Ising model on the rectangular lattice, with J₁, J₂, J₄, J₅, J₆ and J₇

The infinite rectangular lattice consists of the integer points (x, y), with metric R² = x² + 2y². Each site has a spin σ = ±1, and H = Σ J σᵢσⱼ, counting each pair once, with couplings labelled by symmetry class.

class | R² | example | pairs per site
1 | 1 | (0,0) to (1,0) | 1
2 | 2 | (0,0) to (0,1) | 1
4 | 4 | (0,0) to (2,0) | 1
5 | 6 | (0,0) to (2,1) | 2
6 | 8 | (0,0) to (0,2) | 1
7 | 9 | (0,0) to (1,2) | 2

Bound the ground-state energy per site, E₀, for (J₁, J₂, J₄, J₅, J₆, J₇) = (8, 4, 2, −2, 1, 1), (−3, −1, 1, −1, 1, 1), (4, −1, 1, −1, 1, −1), (3, −2, 2, 1, 1, 1), (5, −2, 5, −1, 4, 2), (−10, 3, −1, −1, 1, −1), (5, −3, 2, 1, 2, 1) and (−5, 4, 5, 4, 2, 3).

With spatial averages C = ⟨σᵢσⱼ⟩, the energy per site is E = J₁C₁ + J₂C₂ + J₄C₄ + 2J₅C₅ + J₆C₆ + 2J₇C₇. An inequality that holds in every state of a small cluster can be averaged over all the cluster's symmetry images. That makes it a linear constraint on these moments in any configuration, periodic or not. Below, a, b, c, … are the values on a cluster's sites, in order, and brackets give the classes of their pairs. Each step adds a constraint that the last optimum violates, and minimizes E again. The steps were picked from a wider search, with the final certificate known.

For (8, 4, 2, −2, 1, 1), E = 8C₁ + 4C₂ + 2C₄ − 4C₅ + C₆ + 2C₇. Term by term, E ≥ −21 at the moments (C₁, C₂, C₄, C₅, C₆, C₇) = (−1, −1, −1, 1, −1, −1).
On the straight row a (0,0), b (1,0), c (2,0) [ab, bc in class 1; ac in 4], ⟨(a+b+c)²⟩ = 3 + 4C₁ + 2C₄ ≥ 1, as the sum is odd, so L₁ = 1 + 2C₁ + C₄ ≥ 0. It was −2 at the last optimum; now linear programming gives E ≥ −17 at (−1, −1, 1, 1, −1, −1).
On the right triangle a (0,0), b (2,0), c (0,1) [ac in 2; ab in 4; bc in 5], (a−b+c)² ≥ 1 gives L₂ = 1 + C₂ − C₄ − C₅ ≥ 0. It was −2; now E ≥ −13 at (0, −1, −1, 1, −1, −1).
On (0,0), (2,1), (0,2) [ab, bc in 5; ac in 6], (a−b+c)² ≥ 1 gives L₃ = 1 − 2C₅ + C₆ ≥ 0. It was −2; now E ≥ −11 at (−1/2, −1, 0, 0, −1, −1).
On (0,0), (2,0), (1,2) [ab in 4; ac, bc in 7], (a+b+c)² ≥ 1 gives L₄ = 1 + C₄ + 2C₇ ≥ 0. It was −1; now E ≥ −10 at (−1/2, −1, 0, 0, −1, −1/2).
On (0,0), (0,1), (0,2) [ab, bc in 2; ac in 6], (a+b+c)² ≥ 1 gives L₅ = 1 + 2C₂ + C₆ ≥ 0. It was −2; now E ≥ −9 at (−1, 0, 1, 0, −1, −1).
The certificate is E + 9 = 4L₁ + 3L₂ + (1/2)L₃ + L₄ + (1/2)L₅, in which no term is negative. From above, a search of periodic cells suggests σ = −1 only where x + 2y ≡ 0, 1 mod 4 (4-site cell). Per cell 2 of 4, 4 of 4, 4 of 4, 0 of 8, 0 of 4 and 4 of 8 pairs are antiparallel, and the moments are (0, −1, −1, 1, 1, 0), so E₀ = −9.
Relative to the ordering energy (a uniformly random configuration’s energy minus this one’s), 9, the gap went 133%, 89%, 44%, 22%, 11%, 0, and dropping one constraint reopens it to 89% (L₁), 67% (L₂), 11% (L₃), 22% (L₄) or 11% (L₅). The simpler choice of σ = −1 only where x + y ≡ 0 mod 2 (2-site cell) has moments (−1, −1, 1, −1, 1, −1), so the certificate's nonzero term is L₃ = 4, and it lies (1/2)·4 = 2 above the lower bound.

For (−3, −1, 1, −1, 1, 1), E = −3C₁ − C₂ + C₄ − 2C₅ + C₆ + 2C₇. With L₁ to L₅, E ≥ −6 at (1, 1, −1, 1, 1, 0).
On the sites of L₁, (a−b+c)² ≥ 1 gives L₆ = 1 − 2C₁ + C₄ ≥ 0. It was −2, but (1, 1, 1, 1, 1, −1) still reaches −6.
On (0,0), (1,0), (0,2) [ab in 1; ac in 6; bc in 7], (b+c−a)² ≥ 1 gives L₇ = 1 − C₁ − C₆ + C₇ ≥ 0. It was −2, but (1, 1, 1, 0, −1, −1) still reaches −6.
On the sites of L₂, (b+c−a)² ≥ 1 gives L₈ = 1 − C₂ − C₄ + C₅ ≥ 0. It was −1; now E ≥ −5 at (1, 0, 1, 0, −1, −1).
The certificate is E + 5 = (3/2)L₃ + (3/4)L₄ + (5/4)L₆ + (1/2)L₇ + L₈. Take σ = −1 only where y ≡ 0, 1 mod 4 (4-site cell). Per cell 0 of 4, 2 of 4, 0 of 4, 4 of 8, 4 of 4 and 8 of 8 pairs are antiparallel, which matches the optimum, so E₀ = −5.
Relative to the ordering energy, 5, the gap went 20%, 20%, 20%, 0, and dropping one constraint reopens it to 60% (L₃), 12% (L₄), 20% (L₆), 20% (L₇) or 20% (L₈). For general couplings the multipliers are (−J₂ − 2J₅)/2 on L₃, (J₂ + 2J₅ + 2J₆ + 4J₇)/4 on L₄, (4J₄ − 5J₂ − 2J₅ − 2J₆ − 4J₇)/4 on L₆, (−J₂ − 2J₅ − 2J₆)/2 on L₇, −J₂ on L₈ and 3J₂ + 2J₅ + 2J₆ + 2J₇ − J₁ − 2J₄ on (1 − C₁). Varying J₆ alone, the proof holds for 1 ≤ J₆ ≤ 3/2.

For (4, −1, 1, −1, 1, −1), E = 4C₁ − C₂ + C₄ − 2C₅ + C₆ − 2C₇. With L₁ to L₈, E ≥ −7 at (−1, 1, 1, 1, 1, 1).
On the sites of L₇, (a+b−c)² ≥ 1 gives L₉ = 1 + C₁ − C₆ − C₇ ≥ 0. It was −2; now E ≥ −31/5 at (−3/5, 1, 1/5, 1/5, −3/5, 1).
On the sites of L₄, (a+b−c)² ≥ 1 gives L₁₀ = 1 + C₄ − 2C₇ ≥ 0. It was −4/5; now E ≥ −6 at (−1, 0, 1, 0, −1, 1).
The certificate is E + 6 = (7/4)L₁ + (3/2)L₃ + L₈ + (1/2)L₉ + (1/4)L₁₀ + (1 − C₇). Take σ = −1 only where 2x + y ≡ 0, 1 mod 4 (4-site cell). Per cell 4 of 4, 2 of 4, 0 of 4, 4 of 8, 4 of 4 and 0 of 8 pairs are antiparallel, which matches the optimum, so E₀ = −6.
Relative to the ordering energy, 6, the gap went 17%, 3.3%, 0, and dropping one constraint reopens it to 17% (L₁), 50% (L₃), 17% (L₈), 17% (L₉) or 3.3% (L₁₀). For general couplings the multipliers are (2J₁ + J₂ + 2J₅ + 2J₆)/4 on L₁, (−J₂ − 2J₅)/2 on L₃, −J₂ on L₈, (−J₂ − 2J₅ − 2J₆)/2 on L₉, (4J₄ − 2J₁ − 5J₂ − 2J₅ − 2J₆)/4 on L₁₀ and J₁ + 3J₂ − 2J₄ + 2J₅ + 2J₆ − 2J₇ on (1 − C₇). Varying J₇ alone, the proof holds for J₇ ≤ −1/2.

For (3, −2, 2, 1, 1, 1), E = 3C₁ − 2C₂ + 2C₄ + 2C₅ + C₆ + 2C₇. With L₁ to L₁₀, E ≥ −7 at (0, 1, −1, −1, −1, 0).
On the sites of L₅, (a−b+c)² ≥ 1 gives L₁₁ = 1 − 2C₂ + C₆ ≥ 0. It was −2; now E ≥ −11/2 at (−1/2, 0, 0, −1, −1, −1/2).
On the sites of L₃, (a+b+c)² ≥ 1 gives L₁₂ = 1 + 2C₅ + C₆ ≥ 0. It was −2; now E ≥ −5 at (0, 1, −1, −1, 1, 0).
The certificate is E + 5 = (3/2)L₁ + L₄ + (1/2)L₈ + (3/4)L₁₁ + (1/4)L₁₂ + (1 + C₅). Take σ = −1 only where x ≡ 0, 1 mod 4 (4-site cell). Per cell 2 of 4, 0 of 4, 4 of 4, 8 of 8, 0 of 4 and 4 of 8 pairs are antiparallel, which matches the optimum, so E₀ = −5.
Relative to the ordering energy, 5, the gap went 40%, 10%, 0, and dropping one constraint reopens it to 40% (L₁), 20% (L₄), 20% (L₈), 10% (L₁₁) or 10% (L₁₂). As C₁ = (1/2)L₁ + (1/2)L₈ − (1/4)L₁₁ + (1/4)L₁₂ − (1 + C₅), any configuration within ε of E₀ has −ε ≤ C₁ ≤ ε.

For (5, −2, 5, −1, 4, 2), E = 5C₁ − 2C₂ + 5C₄ − 2C₅ + 4C₆ + 4C₇. With L₁ to L₁₂, E ≥ −9 at (0, 0, −1, 0, −1, 0).
The certificate is E + 9 = (5/2)L₁ + L₃ + 2L₄ + L₁₁ + (1/2)(1 + C₄) + 2(1 + C₆). Take σ = −1 only where x − y ≡ 0, 1 mod 4 (4-site cell). Per cell 2 of 4, 2 of 4, 4 of 4, 4 of 8, 4 of 4 and 4 of 8 pairs are antiparallel, which matches the optimum, so E₀ = −9.
Relative to the ordering energy, 9, dropping one constraint reopens the gap to 56% (L₁), 22% (L₃), 44% (L₄) or 22% (L₁₁). As C₁ = (1/2)L₁ − (1/2)(1 + C₄), any configuration within ε of E₀ has −ε ≤ C₁ ≤ (1/5)ε.

For (−10, 3, −1, −1, 1, −1), E = −10C₁ + 3C₂ − C₄ − 2C₅ + C₆ − 2C₇. With L₁ to L₁₂, E ≥ −14 at (1, 0, 1, 0, −1, 1).
On the sites of L₇, (a−b+c)² ≥ 1 gives L₁₃ = 1 − C₁ + C₆ − C₇ ≥ 0. It was −2; now E ≥ −13 at (1, −1, 1, −1, 1, 1).
The certificate is E + 13 = 2L₂ + (1/2)L₅ + L₆ + (1/2)L₁₃ + (15/2)(1 − C₁) + (3/2)(1 − C₇). Take σ = −1 only where y ≡ 0 mod 2 (2-site cell). Per cell 0 of 2, 2 of 2, 0 of 2, 4 of 4, 0 of 2 and 0 of 4 pairs are antiparallel, which matches the optimum, so E₀ = −13.
Relative to the ordering energy, 13, the gap went 7.7%, 0, and dropping one constraint reopens it to 31% (L₂), 2.6% (L₆) or 7.7% (L₁₃). Dropping just L₅ costs nothing. The simpler choice of σ = +1 everywhere has moments (1, 1, 1, 1, 1, 1), so the certificate's nonzero term is L₅ = 4, and it lies (1/2)·4 = 2 above the lower bound.

For (5, −3, 2, 1, 2, 1), E = 5C₁ − 3C₂ + 2C₄ + 2C₅ + 2C₆ + 2C₇. With L₁ to L₁₃, E ≥ −7 at (−1, 0, 1, 0, −1, −1).
On the sites of L₇, (a+b+c)² ≥ 1 gives L₁₄ = 1 + C₁ + C₆ + C₇ ≥ 0. It was −2; now E ≥ −6 at (−1/2, 1/2, 0, −1/2, 0, −1/2).
On a (0,0), b (1,0), c (0,1), d (2,1), e (0,2) [ab in 1; ac, ce in 2; bc, bd in a further class 3, with R² = 3; cd in 4; ad, de in 5; ae in 6; be in 7], ⟨(a+b−c+d+e)²⟩ = 5 + 2C₁ − 4C₂ − 2C₄ + 4C₅ + 2C₆ + 2C₇ ≥ 1, so L₁₅ = 2 + C₁ − 2C₂ − C₄ + 2C₅ + C₆ + C₇ ≥ 0. It was −1; now E ≥ −16/3 at (−1/3, 1/3, −1/3, −1/3, −1/3, −1/3).
On a (0,0), b (1,0), c (0,1), d (2,1), e (0,2), f (1,2) [ab, ef in 1; ac, ce in 2; bc, bd, cf, df in 3; cd in 4; ad, de in 5; ae, bf in 6; af, be in 7], ⟨(a+b−c+d+2e+f)²⟩ = 9 + 6C₁ − 6C₂ − 2C₄ + 6C₅ + 6C₆ + 6C₇ ≥ 1, so L₁₆ = 4 + 3C₁ − 3C₂ − C₄ + 3C₅ + 3C₆ + 3C₇ ≥ 0. It was −2/3; now E ≥ −21/4 at (−1/4, 1/2, −1/2, −1/2, 0, −1/4).
On a (−1,0), b (0,0), c (1,0), d (0,1), e (0,2) [ab, bc in 1; bd, de in 2; ad, cd in 3; ac in 4; be in 6; ae, ce in 7], ⟨(a+b+c−d+e)²⟩ = 5 + 4C₁ − 4C₂ + 2C₄ + 2C₆ + 4C₇ − 4C₃ ≥ 1, so 2 + 2C₁ − 2C₂ + C₄ + C₆ + 2C₇ − 2C₃ ≥ 0. On a (0,0), b (1,0), c (2,1), d (0,2), e (1,2) [ab, de in 1; bc, ce in 3; ac, cd in 5; ad, be in 6; ae, bd in 7], ⟨(a+b+c+d+e)²⟩ = 5 + 4C₁ + 4C₅ + 4C₆ + 4C₇ + 4C₃ ≥ 1, so 1 + C₁ + C₅ + C₆ + C₇ + C₃ ≥ 0. Adding these two with weights 1 and 2 cancels C₃ and leaves L₁₇ = 4 + 4C₁ − 2C₂ + C₄ + 2C₅ + 3C₆ + 4C₇ ≥ 0. It was −1/2; now E ≥ −26/5 at (−1/5, 3/5, −3/5, −3/5, 1/5, −1/5).
The certificate is E + 26/5 = 2L₁ + (1/2)L₄ + (4/5)L₁₁ + (3/10)L₁₂ + (3/5)L₁₅ + (1/10)L₁₇. Take σ = −1 only where 3x − y ≡ 0, 1, 2, 3, 4 mod 10 (10-site cell). Per cell 6 of 10, 2 of 10, 8 of 10, 16 of 20, 4 of 10 and 12 of 20 pairs are antiparallel, which matches the optimum, so E₀ = −26/5.
Relative to the ordering energy, 26/5, the gap went 35%, 15%, 2.6%, 0.96%, 0, and dropping one constraint reopens it to 31% (L₁), 7.7% (L₄), 15% (L₁₁), 5.8% (L₁₂), 5.8% (L₁₅) or 0.96% (L₁₇). For general couplings the multipliers are (J₁ − J₂ + 2J₄ + 2J₅ − 2J₆ − 2J₇)/4 on L₁, (2J₄ + 2J₅ + 2J₇ − J₁ − J₂ − 2J₆)/4 on L₄, (2J₄ + J₆ − J₁ − 2J₂ − J₅ − 2J₇)/5 on L₁₁, (J₂ + 4J₄ + 8J₅ + 2J₆ − 2J₁ − 4J₇)/10 on L₁₂, (J₁ − 3J₂ − 2J₄ + 6J₅ − 6J₆ + 2J₇)/10 on L₁₅ and (J₁ + 2J₂ − 2J₄ − 4J₅ + 4J₆ + 2J₇)/10 on L₁₇. Varying J₅ alone, the proof holds for 5/8 ≤ J₅ ≤ 5/4. Below 5/8 the structure is beaten by σ = −1 only where x ≡ 0 mod 2 (2-site cell), with moments (−1, 1, 1, 1, 1, −1). Above 5/4 it is beaten by σ = −1 only where x ≡ 0, 1 mod 4 (4-site cell), with moments (0, 1, −1, −1, 1, 0).

For (−5, 4, 5, 4, 2, 3), E = −5C₁ + 4C₂ + 5C₄ + 8C₅ + 2C₆ + 6C₇. With L₁ to L₁₇, E ≥ −15 at (0, −1, −1, −1, 1, 0).
On the sites of L₂, (a+b+c)² ≥ 1 gives L₁₈ = 1 + C₂ + C₄ + C₅ ≥ 0. It was −2; now E ≥ −23/2 at (1/2, −1/2, 0, −1/2, 0, −1/2).
On a (0,0), b (1,0), c (2,0), d (0,1), e (1,2) [ab, bc in 1; ad in 2; bd, de in 3; ac in 4; cd in 5; be in 6; ae, ce in 7], ⟨(a−b+c+d+e)²⟩ = 5 − 4C₁ + 2C₂ + 2C₄ + 2C₅ − 2C₆ + 4C₇ ≥ 1, so L₁₉ = 2 − 2C₁ + C₂ + C₄ + C₅ − C₆ + 2C₇ ≥ 0. It was −1; now E ≥ −10 at (1/3, −1/3, −1/3, −1/3, −1/3, −1/3).
On a (0,0), b (1,0), c (2,0), d (0,1), e (2,1), f (1,2) [ab, bc in 1; ad, ce in 2; bd, be, df, ef in 3; ac, de in 4; ae, cd in 5; bf in 6; af, cf in 7], ⟨(a−b+2c+d+e+f)²⟩ = 9 − 6C₁ + 6C₂ + 6C₄ + 6C₅ − 2C₆ + 6C₇ ≥ 1, so L₂₀ = 4 − 3C₁ + 3C₂ + 3C₄ + 3C₅ − C₆ + 3C₇ ≥ 0. It was −2/3; now E ≥ −19/2 at (1/2, −1/4, 0, −1/4, −1/2, −1/2).
On a (0,−1), b (0,0), c (1,0), d (2,0), e (0,1) [bc, cd in 1; ab, be in 2; ac, ce in 3; bd in 4; ad, de in 5; ae in 6], ⟨(a+b−c+d+e)²⟩ = 5 − 4C₁ + 4C₂ + 2C₄ + 4C₅ + 2C₆ − 4C₃ ≥ 1, so 2 − 2C₁ + 2C₂ + C₄ + 2C₅ + C₆ − 2C₃ ≥ 0. On a (0,0), b (2,0), c (0,1), d (2,1), e (1,2) [ac, bd in 2; ce, de in 3; ab, cd in 4; ad, bc in 5; ae, be in 7], ⟨(a+b+c+d+e)²⟩ = 5 + 4C₂ + 4C₄ + 4C₅ + 4C₇ + 4C₃ ≥ 1, so 1 + C₂ + C₄ + C₅ + C₇ + C₃ ≥ 0. Adding these two with weights 1 and 2 cancels C₃ and leaves L₂₁ = 4 − 2C₁ + 4C₂ + 3C₄ + 4C₅ + C₆ + 2C₇ ≥ 0. It was −1/2; now E ≥ −46/5 at (3/5, −1/5, 1/5, −1/5, −3/5, −3/5).
The certificate is E + 46/5 = (13/10)L₄ + (1/4)L₅ + (4/5)L₆ + (9/4)L₁₂ + (11/10)L₁₉ + (3/5)L₂₁. Take σ = −1 only where 3x − y ≡ 0, 1, 3, 4, 7 mod 10 (10-site cell). Per cell 2 of 10, 6 of 10, 4 of 10, 12 of 20, 8 of 10 and 16 of 20 pairs are antiparallel, which matches the optimum, so E₀ = −46/5.
Relative to the ordering energy, 46/5, the gap went 63%, 25%, 8.7%, 3.3%, 0, and dropping one constraint reopens it to 8.7% (L₄), 2.2% (L₅), 6.0% (L₆), 14% (L₁₂), 6.0% (L₁₉) or 3.3% (L₂₁). As C₄ = 1/5 + (1/5)L₄ − (1/2)L₅ + (1/5)L₆ − (1/2)L₁₂ − (3/5)L₁₉ + (2/5)L₂₁, any configuration within ε of E₀ has 1/5 − 2ε ≤ C₄ ≤ 1/5 + (2/3)ε.

The searches whose results were kept took 0.8 s.